Bose–Hubbard model on the hexagonal close-packed lattice at fixed chemical potential: moment bootstrap

Each site of the infinite hexagonal close-packed lattice holds any number of bosons, n = b†b. A site has 6 in-plane bonds and 6 interlayer bonds.
H = −Σ_in-plane (b_i†b_j + h.c.) − 2 Σ_interlayer (b_i†b_j + h.c.) + 20 Σ n_i(n_i − 1) − 12 Σ n_i.
Bound e, the lowest energy per site over all particle numbers.

Bounds and proved ranges are rounded outwards (lower ends down, upper ends up). Gaps come from the rounded bounds.

For a first lower bound, dropping (b_i − b_j)†(b_i − b_j) ≥ 0 from every bond leaves 20n(n − 1) − 30n on each site. For n = 0, 1, 2, … this convex function starts 0, −30, −20, 30, so e ≥ −30.

Trial states give the upper bounds −18.07 from a mean-field product with ⟨n⟩ = 1.06 and |⟨b⟩| = 0.90; −18.12 from a product of clusters of 4 sites.

The bootstrap works with the moments of a large periodic lattice's ground state, which stays a ground state when averaged over the space group, complex conjugation and the global phase. Let 1 be a neighbour of site 0 across an in-plane bond and 2 be a neighbour across an interlayer bond, and average over the choices. Then
e = −12⟨n⟩ + 20⟨b†²b²⟩ − 6⟨b₀†b₁⟩ − 12⟨b₀†b₂⟩.
Minimizing this under constraints that the ground state obeys gives a lower bound. For any operators O, the matrix ⟨O†O′⟩ is positive (positivity), and ⟨[H, O]⟩ = 0 (stationarity). As no O can lower the energy, the matrix G(O, O′) = ½⟨O†[H, O′] + O′†[H, O]⟩ is positive too (stability). For example,
G(b, b) = 12⟨n⟩ − 40⟨b†²b²⟩ + 6⟨b₀†b₁⟩ + 12⟨b₀†b₂⟩
G(b†, b†) = −12 + 68⟨n⟩ + 40⟨b†²b²⟩ − 6⟨b₀†b₁⟩ − 12⟨b₀†b₂⟩
G(n, n) = 6⟨b₀†b₁⟩ + 12⟨b₀†b₂⟩
G(b², b²) = −16⟨b†²b²⟩ − 80⟨b†³b³⟩ + 12⟨b₀†²b₀b₁⟩ + 24⟨b₀†²b₀b₂⟩
G(b†b², b†b²) = −28⟨b†²b²⟩ − 108⟨b†³b³⟩ − 40⟨b†⁴b⁴⟩ + 12⟨b₀†²b₀b₁⟩ + 24⟨b₀†²b₀b₂⟩ + 6⟨b₀†³b₀²b₁⟩ + 12⟨b₀†³b₀²b₂⟩
G(b†², b†²) = 32 + 544⟨n⟩ + 496⟨b†²b²⟩ + 80⟨b†³b³⟩ − 24⟨b₀†b₁⟩ − 48⟨b₀†b₂⟩ − 12⟨b₀†²b₀b₁⟩ − 24⟨b₀†²b₀b₂⟩
G(b, b†b²) = −28⟨b†²b²⟩ − 40⟨b†³b³⟩ + 6⟨b₀†²b₀b₁⟩ + 12⟨b₀†²b₀b₂⟩

The first rung is positivity for the operators 1, b₀², b₀³, and b, b† and n on site 0 and its 12 neighbours. Later rungs add stationarity and stability, which grow with the moments in use, and these groups of operators with their adjoints (not counting any that the first rung has):
hops (24 operators): b_i†b_j, n_j on bonds at site 0
cubics (122 operators): b_i, n_i b_i, n_i b_j, b_i†b_j² on the hops' bonds
pairs (49 operators): b_i², b_i b_j there
quartics (73 operators): b_i†²b_i², b_i†²b_i b_j, n_i n_j there
integers: ⟨O†(n₀ − m)(n₀ − m − 1)O′⟩ is positive, for m = 0…3 and O of degree 2 or less
Each dual certificate is checked in interval arithmetic. Its residual is controlled by a priori bounds ⟨b†ᵏbᵏ⟩ ≤ 1.8, 1.4, 0.91, 0.81, … for k = 1, 2, …, which follow from G(bᵏ, bᵏ) ≥ 0.

Each row keeps the earlier constraints. Where there was a choice, the first column shows the gap that each candidate would leave, and the best was taken. Gaps to −18.12 are relative to the size of the best trial state's hopping energy, which is 14.6.
gap if added | added | moments | largest matrix | e ≥ | gap | seconds (other candidates excluded)
– | first rung | 19 | 14 | −31.26 | 90% | 0.03
– | stationarity and stability | 38 | 14 | −31.26 | 90% | 0.05
hops 16%, cubics 16%, pairs 90%, quartics 59%, integers 84%* | cubics | 226 | 74 | −20.39 | 16% | 0.4
hops 8.8%, pairs 14%, quartics 8.6%, integers 11% | quartics | 582 | 87 | −19.38 | 8.6% | 1
hops 5.3%, pairs 8.4%, integers 8.4% | hops | 3135 | 111 | −18.89 | 5.3% | 80
pairs 5.3%, integers 5.3% | integers | 3135 | 111 | −18.89 | 5.3% | 64
– | pairs | 3135 | 111 | −18.88 | 5.2% | 80
The last rung has 138 stationarity equations. Its gap is 11% without stability, 8.8%* without quartics, 8.1% without hops, 6.3% without cubics, 5.3% without integers, 5.3% without pairs and 5.3% without stationarity. An asterisk means that the solver stalled short of the optimum, and the entry is the best that was certified with those constraints or some of them.

Some optimal moments of the first and last rungs follow. They are uncertified, and quantities at an optimum use their unrounded values. Extremizing a moment on the last rung, with the energy held below the best trial state's, proves a range for it. A dash marks a first-rung moment that isn't in e, or a range that wasn't calculated.
moment | first rung | last rung | proved range
⟨n⟩ | 1.25 | 1.07 | 0.97 to 1.15
⟨b†²b²⟩ | 0.31 | 0.44 | 0.29 to 0.55
⟨b₀†b₁⟩ | 1.25 | 0.82 | 0.63 to 0.90
⟨b₀†b₂⟩ | 1.250 | 0.833 | –
⟨n₀n₁⟩ | – | 1.118 | –
⟨b†³b³⟩ | – | 0.070 | –
At the last optimum, G(b, b†b²)² ≤ G(b, b) G(b†b², b†b²) reads 4.34² ≤ 9.99 × 4.15. The bounds leave open whether the density is exactly 1. In all, −18.88 ≤ e ≤ −18.12. Fitted to the last rung's moments, the operator A ≈ b₀ + 1.2n₀b₀ + 0.047 Σ_in-plane b_j − 0.21 Σ_interlayer b_j + 0.0058n₀ Σ_in-plane b_j + 0.018n₀ Σ_interlayer b_j + 0.0025 Σ_in-plane n_j b_j − 0.24 Σ_interlayer n_j b_j has ⟨A†A⟩ = 0.00015 before rounding, against 1.1 for its first term alone, so its square is a nearly tight constraint.

With stationarity, stability, cubics, quartics and hops added, at other chemical potentials:
coefficient of Σ n | e ≥ | trial state's e | ⟨n⟩
8 | −2.80 | −2.42 | 0.36 to 0.58
−2 | −9.50 | −8.79 | 0.69 to 0.91
−22 | −30.89 | −30.01 | 1.21 to 1.43
−32 | −45.51 | −44.50 | 1.47 to 1.69